Completing the square for a hindered plane rotor

(a) A plane rotor has H = −d²/dθ² + V with V = (1/4) cos θ + 9 cos 2θ, on 2π-periodic functions and in units of its rotational constant. E₀ is its lowest energy among states odd in θ. Bound E₀ from below by factorizing H, and from above by a trial state.
(b) As in (a), with V = cos θ + 9 cos 2θ.

Bounds are rounded outwards (lower ones down, upper ones up). Gaps, and the percentages by which bounds miss, come from the rounded numbers as printed.

(a) Writing ψ = f(θ) sin θ turns H into −∇² + V on f, where ∇²f = f″ + 2f′ cot θ, with weight sin²θ, and V gains the constant 1. With c = cos θ ∈ [−1, 1] and the constant 1 included, V = 18c² + c/4 − 8.

For real W(θ), integrating ‖f′ + Wf‖² by parts gives H = A†A + U, with A = d/dθ + W and U = V + div W − W², where div W = W′ + 2W cot θ. As A†A ≥ 0, E₀ ≥ inf U, and a number lies under U if the difference can be written with no negative term.

With W = ac sin θ, U = a²c⁴ + (−a² + 4a + 18)c² + c/4 − a − 8, and inf U is largest near a = −2.84. For W = −(14c/5) sin θ,
  div W = 14/5 − 56c²/5 and W² = 196c²/25 − 196c⁴/25
  U = 196c⁴/25 − 26c²/25 + c/4 − 26/5
  U + 133/25 = 196c⁴/25 − 26c²/25 + c/4 + 3/25 = (196/25)(c² − 1/12)² + (4/15)(c + 15/32)² + 401/57600 ≥ 0
so E₀ ≥ −133/25 = −5.32.

Upper bound. The mean energy of any trial state is at least E₀. Take f = 1 − c/2, so that f′ = (1/2) sin θ. Averaging over the normalized measure, ⟨cⁿ⁺²⟩/⟨cⁿ⟩ = (n + 1)/(n + 4) and odd moments vanish, so ⟨c²⟩ = 1/4 and ⟨c⁴⟩ = 1/8. Then
  norm = ⟨c²/4 − c + 1⟩ = 1/16 + 1 = 17/16
  kinetic = ⟨−c²/4 + 1/4⟩ = −1/16 + 1/4 = 3/16
  potential = ⟨9c⁴/2 − 287c³/16 + 63c²/4 + 33c/4 − 8⟩ = 9/16 + 63/16 − 8 = −7/2
and E₀ ≤ (3/16 − 7/2)/(17/16) = −53/17 < −3.11.

A more flexible state does better. Take f = 1 − c², so that f′ = 2c sin θ. With ⟨c⁶⟩ = 5/64 as well,
  norm = ⟨c⁴ − 2c² + 1⟩ = 1/8 − 1/2 + 1 = 5/8
  kinetic = ⟨−4c⁴ + 4c²⟩ = −1/2 + 1 = 1/2
  potential = ⟨18c⁶ + c⁵/4 − 44c⁴ − c³/2 + 34c² + c/4 − 8⟩ = 45/32 − 11/2 + 17/2 − 8 = −115/32
and E₀ ≤ (1/2 − 115/32)/(5/8) = −99/20 = −4.95.

So −5.32 ≤ E₀ ≤ −4.95, a gap of 9.3% of the height above the bottom of the well (3.98). Numerically (uncertified) E₀ ≈ −5.019. On the same scale the lower bound misses it by 7.6%, and the upper bounds −3.11 and −4.95 by 48% and 1.7%. In the numerical state, ⟨A†A⟩ makes up 8% of E₀ + 133/25 and ⟨U + 133/25⟩ the other 92%.

(b) With c = cos θ ∈ [−1, 1] and the constant 1 included, V = 18c² + c − 8.

With W = ac sin θ, U = a²c⁴ + (−a² + 4a + 18)c² + c − a − 8, and inf U is largest near a = −2.71. For W = −(5c/2) sin θ,
  div W = 5/2 − 10c² and W² = 25c²/4 − 25c⁴/4
  U = 25c⁴/4 + 7c²/4 + c − 11/2
  U + 17/3 = 25c⁴/4 + 7c²/4 + c + 1/6 = (3/2)(c + 1/3)² + 25c⁴/4 + c²/4 ≥ 0
so E₀ ≥ −17/3 > −5.67.

With W = (bc + a) sin θ, U = b²c⁴ + 2abc³ + (a² − b² + 4b + 18)c² + (−2ab + 3a + 1)c − a² − b − 8, and inf U is largest near a = −0.123 and b = −2.88. For W = (−14c/5 − 1/8) sin θ,
  div W = −56c²/5 − 3c/8 + 14/5 and W² = −196c⁴/25 − 7c³/10 + 12519c²/1600 + 7c/10 + 1/64
  U = 196c⁴/25 + 7c³/10 − 1639c²/1600 − 3c/40 − 1669/320
  U + 211/40 = (196/25)(c² + 5c/112 − 1/12)² + (4/15)(c − 1/32)² + 269/57600 ≥ 0
so E₀ ≥ −211/40 > −5.28.

Upper bound. Take f = 1 − c/2, so that f′ = (1/2) sin θ. Averaging over the normalized measure, ⟨cⁿ⁺²⟩/⟨cⁿ⟩ = (n + 1)/(n + 4) and odd moments vanish, so ⟨c²⟩ = 1/4 and ⟨c⁴⟩ = 1/8. Then
  norm = ⟨c²/4 − c + 1⟩ = 1/16 + 1 = 17/16
  kinetic = ⟨−c²/4 + 1/4⟩ = −1/16 + 1/4 = 3/16
  potential = ⟨9c⁴/2 − 71c³/4 + 15c² + 9c − 8⟩ = 9/16 + 15/4 − 8 = −59/16
and E₀ ≤ (3/16 − 59/16)/(17/16) = −56/17 < −3.29.

A more flexible state does better. Take f = 1 − c², so that f′ = 2c sin θ. With ⟨c⁶⟩ = 5/64 as well,
  norm = ⟨c⁴ − 2c² + 1⟩ = 1/8 − 1/2 + 1 = 5/8
  kinetic = ⟨−4c⁴ + 4c²⟩ = −1/2 + 1 = 1/2
  potential = ⟨18c⁶ + c⁵ − 44c⁴ − 2c³ + 34c² + c − 8⟩ = 45/32 − 11/2 + 17/2 − 8 = −115/32
and E₀ ≤ (1/2 − 115/32)/(5/8) = −99/20 = −4.95.

So −5.28 ≤ E₀ ≤ −4.95, a gap of 8.3% of the height above the bottom of the well (3.98). Numerically (uncertified) E₀ ≈ −5.034. On the same scale the lower bounds −5.67 and −5.28 miss it by 16% and 6.2%, and the upper bounds −3.29 and −4.95 by 44% and 2.1%. In the numerical state, and for the last W, ⟨A†A⟩ makes up 9% of E₀ + 211/40 and ⟨U + 211/40⟩ the other 91%.